An exciton in a polarizable monolayer

The Rytova–Keldysh attraction with screening length r₀ = 10 is v = ∫₀^∞ e^(−t) dt/√(r² + 100t²). In excitonic units the relative motion in the continuum plane has H = −½∇² + V, with V = −v. Enclose E, the lowest level with angular momentum m = 0.

Bounds are rounded outwards (lower ones down, upper ones up), and coefficients so as to lower each tangent and raise the parabola. Gaps and percentages come from the printed numbers.

Near 0, v ≈ 0.1 ln(11.23/r) + 0.01r, and far out v ≈ 1/r − 100/r³. Since V ≥ −1/r, the Coulomb level with no nodes, n = 1/2, gives E ≥ −1²/(2·0.5²) = −2. V is convex in 1/r, so it lies above its tangent at r = 1.7, −0.1171 − 0.1473/r. Hence E ≥ −0.1171 − 0.1473²/(2·0.5²) ≥ −0.1605. V is concave in r², so it lies below the parabola −0.178 + 0.002755r² that touches at r = 3.7. Its frequency is ω = √0.00551, so E ≤ −0.178 + ω ≤ −0.1037.

The positive function ψ = (r + 2.3)^(0.966) exp(−0.474r) has
  Hψ/ψ = V − 0.112338 + 0.027/r + 0.667884/(r + 2.3) + 0.016422/(r + 2.3)².
Interval arithmetic shows that this exceeds −0.135 everywhere, so by Barta's theorem E does too.
Some values, each from the unrounded v:
r | r·v | V | tangent | parabola | Hψ/ψ
0.1 | 0.0473 | −0.473 | −1.59 | −0.178 | −0.0343
0.3 | 0.110 | −0.365 | −0.608 | −0.178 | −0.128
0.8 | 0.217 | −0.272 | −0.301 | −0.176 | −0.133
2 | 0.379 | −0.190 | −0.191 | −0.167 | −0.132
3 | 0.470 | −0.157 | −0.166 | −0.153 | −0.133
5 | 0.592 | −0.118 | −0.147 | −0.109 | −0.134
8 | 0.705 | −0.0881 | −0.136 | −0.00168 | −0.132
20 | 0.881 | −0.0441 | −0.124 | 0.924 | −0.125

Temple's E ≥ ⟨H⟩ − variance/(ρ − ⟨H⟩) needs a floor ρ under all but one level of m = 0. The tangent at r = 5.8, with n = 3/2, gives −0.0418 − 0.3861²/(2·1.5²) ≥ −0.075. That is used as ρ. The trial φ = (1 + 0.5r)exp(−0.5r) has Hφ = (0.25 − 0.0625r)exp(−0.5r) + Vφ, so ⟨H⟩ ≈ 0.0417 − 0.1739 = −0.1322, the first term being kinetic, with variance 8.26e-5. Subtracting 8.26e-5/0.0572 gives E ≥ −0.1337.

Lehmann's and Ritz's bounds from (1 + αr)exp(−αr), with a geometric sequence of α chosen afresh in each row. The moments (uncertified) are Ritz's, and the variance is that of the mixture with the highest Temple bound. Gaps are relative to the binding at the best upper bound.
functions | first α | ratio | ⟨r⟩ | ⟨v⟩ | variance | lower | upper | gap/binding | seconds, given the α
1 | 0.5 | – | 3.11 | 0.174 | 8.3e-5 | −0.1337 | −0.1322 | 0.011 | 0.04
2 | 0.46 | 3 | 3.31 | 0.170 | 2.2e-5 | −0.13263 | −0.13225 | 0.0029 | 0.02
3 | 0.46 | 3 | 3.30 | 0.170 | 1.2e-5 | −0.13245 | −0.13225 | 0.0015 | 0.03
5 | 0.5 | 1.5 | 3.20 | 0.172 | 3.1e-6 | −0.132384 | −0.132329 | 4.2e-4 | 0.05
8 | 0.5 | 1.5 | 3.20 | 0.172 | 4.6e-7 | −0.1323364 | −0.1323296 | 5.1e-5 | 0.06
12 | 0.06 | 2 | 3.20 | 0.172 | 7.9e-8 | −0.1323311 | −0.1323299 | 9.1e-6 | 0.09
17 | 0.1 | 1.5 | 3.20 | 0.172 | 6.6e-9 | −0.13233015 | −0.13233004 | 8.3e-7 | 0.1

So −0.13233015 ≤ E ≤ −0.13233004. Half of the variance comes from r < 0.16 with one function, and from r < 0.011 with 17. Relative to the binding energy, the earlier lower bounds fall short of the best upper one by 1410% (Coulomb), 21% (tangent) and 2.0% (Barta). With reduced mass 0.2 and mean permittivity 1.5, the units are 0.397 nm and 2420 meV, and the binding is about 320 meV.

Varying r₀:
r₀ | tangent | parabola | lower | upper
3.5 | −0.3342 | −0.1917 | −0.26658 | −0.26657
7 | −0.2075 | −0.1293 | −0.16926 | −0.16925
10 | −0.1605 | −0.1037 | −0.13234 | −0.13233
14 | −0.1252 | −0.0834 | −0.10421 | −0.10420
28 | −0.0738 | −0.0517 | −0.06254 | −0.06252